Two-electron density-matrix bounds for HPP with P1–P2–H at 180°, (7e, 5o)

The model geometry is Cs, with these bond lengths in Å: P1–P2 2.00; P2–H 1.44. Angle: H–P2–P1 98°. From there the angle P1–P2–H is set to 180°. H is the Coulomb Hamiltonian of 7 electrons in the 5 natural orbitals of a ²A′ CASSCF/cc-pVDZ solution, with 12 inner orbitals (10 a′, 2 a″) kept full. This finite model is defined by its integrals in double precision, and its lower bounds say nothing about the continuum.

Orbitals (Cs labels; main atomic weights):
1 (a′): on P1; P1 3s 65%, P1 3p 22%
2 (a′): π(P1–P2); P2 3p 59%, P1 3p 40%
3 (a″): π(P1–P2); P2 3p 54%, P1 3p 45%
4 (a′): π*(P1–P2); P1 3p 59%, P2 3p 40%
5 (a″): π*(P1–P2); P1 3p 55%, P2 3p 45%

The determinant Φ with occupations |22210⟩ and unpaired spins up lies at −681.9281 hartree. E is H's lowest doublet eigenvalue, in millihartree (mEh) from there, and −E will be called the correlation energy. How closely does each positivity condition bound E, and what does it forbid?

Energy bounds are rounded outwards (lower ones down, upper ones up). The gaps and percentages that follow come from the printed numbers, and are rounded up where marked ≤ and down where marked ≥.

⟨H⟩ is linear in the one- and two-electron density matrices (the moments), so its minimum under conditions that every state obeys is a lower bound, here certified in interval arithmetic. The minimizing moments are called the optimum. With annihilators a, occupations n = a†a and their total N, ⟨B†B⟩ ≥ 0 for any linear combination B of monomials aa (D), a†a† (Q) or a†a (G). For aaa (T1) or a†aa (T2), the three-electron terms cancel in ⟨B†B + BB†⟩ ≥ 0. With S_z = S = 1/2, the sum rules are ⟨X(N↑ − 4)⟩ = ⟨X(N↓ − 3)⟩ = ⟨XS₊⟩ = 0 for X = 1 or a†a. They fix 6 ↑↑, 12 ↑↓ and 3 ↓↓ electron pairs, and 0, 2 and 1 hole pairs. The 249 distinct moments fill blocks of these sizes.
operators | A′ | A″
D, Q, ΔS_z = 0 | 13 | 12
D, Q, ΔS_z = ±1 | 4 | 6
G, ΔS_z = 0 | 26 | 24
G, ΔS_z = ±1 | 13 | 12
T1, ΔS_z = ±1/2 | 24 | 26
T1, ΔS_z = ±3/2 | 4 | 6
T2, ΔS_z = ±1/2 | 87 | 88
T2, ΔS_z = ±3/2 | 24 | 26

H couples Φ by V = 99 mEh to a function with occupations |22012⟩ that lies Δ = 353 above it, so those two alone reach about Δ/2 − √(V² + Δ²/4) = −26. Full CI (20 ²A′ functions) gives a state Ψ with the leading weights |22210⟩ 0.924, |22012⟩ 0.040, |21121⟩ 0.030, |02212⟩ 0.0038, |22111⟩ 0.0011, |21022⟩ 0.00080 and occupations 1.992, 1.968, 1.888, 1.031, 0.121. Ψ proves E ≤ −42.1473 and is numerically exact, so a lower bound's gap to that is its own slack. Among cheaper upper bounds, CISD (16 functions) gives −41.53, with excitations counted by orbital occupations.

In the ladder, Pauli caps each spin orbital at one electron. An eigenvalue is the least value of a condition's mean square over B with coefficients of norm 1, and the last column has those below −10⁻⁵ of the next two conditions, at each optimum.
conditions | E ≥ | gap | gap over −E | seconds | eigenvalues
D | −1621 | 1578.8527 | 3746% | 0.02 | Q −2.5, G −8.9
D+Pauli | −1219 | 1176.8527 | 2792% | 0.03 | Q −1.0, G −4.3
DQ | −95.0 | 52.8527 | 125% | 0.03 | G −0.26, T1 −0.26
DG | −63.3 | 21.1527 | 50% | 0.05 | Q −0.11, T1 −0.068
DQG | −44.041 | 1.8937 | 4.5% | 0.07 | T1 −0.0068, T2 −0.0074
DQG+T1 | −43.240 | 1.0927 | 2.6% | 0.1 | T2 −0.0050
DQG+T2 | −42.1474 | 0.0001 | ≤ 0.00024% | 0.4 | –
DQG+T1+T2 | −42.1474 | 0.0001 | ≤ 0.00024% | 0.5 | –

D alone lets orbital 1 [on P1] hold 3.50 electrons, and Pauli closes 25% of the D gap.

The D+Pauli optimum violates Q, for example on orbital 1 [on P1]. For B = a†₁↑a†₁↓, B†B = (1−n₁↑)(1−n₁↓) = 1 − n₁↑ − n₁↓ + n₁↑n₁↓ has the mean 0.004 in Ψ, but −1.000 in that optimum. In all, Q closes 96% of the D+Pauli gap. Imposing this inequality alone gives E ≥ −1033, or 17% of the gain from Q.

The DQ optimum violates G, for example on orbitals 2, 3 [π(P1–P2)] and 4, 5 [π*(P1–P2)]. Take B₁ = a†₄↓a₂↓, B₂ = a†₅↑a₃↑ and B₃ = a†₃↓a₅↓.
rounded mean of | Ψ | DQ
B₁†B₁ = n₂↓(1−n₄↓) = n₂↓ − n₂↓n₄↓ | 0.968 | 0.867
B₂†B₂ = n₃↑(1−n₅↑) = n₃↑ − n₃↑n₅↑ | 0.933 | 0.865
B₃†B₃ = (1−n₃↓)n₅↓ = n₅↓ − n₃↓n₅↓ | 0.050 | 0.129
B₁†B₂ = a†₂↓a₄↓a†₅↑a₃↑ = −a†₂↓a†₅↑a₄↓a₃↑ | 0.020 | 0.002
B₁†B₃ = a†₂↓a₄↓a†₃↓a₅↓ = a†₂↓a†₃↓a₅↓a₄↓ | −0.093 | −0.332
B₂†B₃ = a†₃↑a₅↑a†₃↓a₅↓ = a†₃↑a†₃↓a₅↓a₅↑ | −0.192 | −0.334
For B = B₁ + B₂ + 2B₃, the last column gives ⟨B†B⟩ = 0.867 + 0.865 + 4×0.129 + 2×0.002 − 4×0.332 − 4×0.334 = −0.412, against 1.001 in Ψ. In all, G closes 96% of the DQ gap. Imposing this 3×3 block alone gives E ≥ −86.9, or 16% of the gain from G. All of G on these 4 orbitals gives E ≥ −44.30, or 99.5% of that gain.

The DG optimum violates Q, for example on orbitals 3 [π(P1–P2)] and 5 [π*(P1–P2)]. For B = a†₃↓a†₅↑, B†B = (1−n₃↓)(1−n₅↑) = 1 − n₃↓ − n₅↑ + n₃↓n₅↑ has the mean 0.009 in Ψ, but −0.064 in that optimum. In all, Q closes 91% of the DG gap. Imposing this inequality alone gives E ≥ −61.28, or 10% of the gain from Q. All of Q on these 2 orbitals gives E ≥ −57.49, or 30% of that gain.

The DQG optimum violates T1, for example on orbitals 2, 3 [π(P1–P2)] and 4, 5 [π*(P1–P2)]. Take B₁ = a₃↓a₃↑a₂↓ and B₂ = a₅↓a₄↓a₃↑ (braces are anticommutators).
rounded mean of | Ψ | DQG
{B₁†, B₁} = n₂↓n₃↑n₃↓ + (1−n₂↓)(1−n₃↑)(1−n₃↓) = 1 − n₂↓ − n₃↑ − n₃↓ + n₂↓n₃↑ + n₂↓n₃↓ + n₃↑n₃↓ | 0.9283 | 0.9210
{B₂†, B₂} = n₃↑n₄↓n₅↓ + (1−n₃↑)(1−n₄↓)(1−n₅↓) | 0.0100 | 0.0114
{B₁†, B₂} = −[n₃↑ + (1−n₃↑)]a†₂↓a†₃↓a₅↓a₄↓ = −a†₂↓a†₃↓a₅↓a₄↓ | 0.0928 | 0.1096
In the last column the cross term's size exceeds the Cauchy–Schwarz limit √(0.9210×0.0114) = 0.1025. For B = B₁ − 7B₂, ⟨B†B + BB†⟩ = 0.9210 + 49×0.0114 − 14×0.1096 = −0.0548, against 0.1191 in Ψ. In all, T1 closes 42% of the DQG gap. Imposing this 2×2 block alone gives E ≥ −44.011, or 3.7% of the gain from T1. All of T1 on these 4 orbitals gives E ≥ −43.513, or 66% of that gain.

The DQG optimum violates T2, for example on orbitals 2, 3 [π(P1–P2)] and 4, 5 [π*(P1–P2)]. Take B₁ = a†₃↑a₅↓a₄↓ and B₂ = a†₃↑a₃↓a₂↓.
rounded mean of | Ψ | DQG
{B₁†, B₁} = (1−n₃↑)n₄↓n₅↓ + n₃↑(1−n₄↓)(1−n₅↓) = n₃↑ − n₃↑n₄↓ − n₃↑n₅↓ + n₄↓n₅↓ | 0.9246 | 0.9182
{B₂†, B₂} = n₂↓(1−n₃↑)n₃↓ + (1−n₂↓)n₃↑(1−n₃↓) | 0.0098 | 0.0100
{B₁†, B₂} = [(1−n₃↑) + n₃↑]a†₄↓a†₅↓a₃↓a₂↓ = a†₄↓a†₅↓a₃↓a₂↓ | −0.0928 | −0.1096
In the last column the cross term's size exceeds the Cauchy–Schwarz limit √(0.9182×0.0100) = 0.0958. For B = B₁ + 7B₂, ⟨B†B + BB†⟩ = 0.9182 + 49×0.0100 − 14×0.1096 = −0.1262, against 0.1056 in Ψ. In all, T2 closes 99.99% of the DQG gap. Imposing this 2×2 block alone gives E ≥ −43.930, or 5.9% of the gain from T2. All of T2 on these 4 orbitals gives E ≥ −42.2890, or 93% of that gain.

T2 closes 99.99% of the DQG+T1 gap. Its eigenvalue −0.0050 at that optimum belongs to B = 0.30 a†₄↓a₅↓a₂↓ − 0.29 n₁↓a₅↓ + 0.29 n₂↓a₅↓ − 0.29 n₄↓a₅↓ + 0.28 n₅↑a₅↓ + …

The optima's moments, here and above, are uncertified. In this selection, n with no arrow counts both spins, and S is an orbital's spin.
rounded mean of | Ψ | DQG+T1+T2 | DQG+T1 | DQG | DQ
n₁ | 1.992 | 1.992 | 1.990 | 1.991 | 1.994
n₂ | 1.968 | 1.968 | 1.959 | 1.960 | 1.869
n₃ | 1.888 | 1.888 | 1.886 | 1.877 | 1.743
n₄ | 1.031 | 1.031 | 1.010 | 1.037 | 1.129
n₅ | 0.121 | 0.121 | 0.154 | 0.135 | 0.266
a†₅↑a†₅↓a₃↓a₃↑ | −0.192 | −0.192 | −0.187 | −0.202 | −0.334
a†₅↑a†₅↓a₁↓a₁↑ | −0.059 | −0.059 | −0.063 | −0.062 | −0.052
a†₅↑a†₅↓a₂↓a₂↑ | −0.021 | −0.021 | −0.025 | −0.021 | −0.001
S₃·S₅ | −0.020 | −0.020 | −0.020 | −0.022 | −0.001
S₂·S₃ | −0.008 | −0.008 | −0.008 | −0.009 | 0.001

So −42.1474 ≤ E ≤ −42.1473. CISD provably holds at least 41.53/44.041 ≥ 94.2% of the correlation energy by DQG, and 41.53/42.1474 ≥ 98.5% by DQG+T1+T2.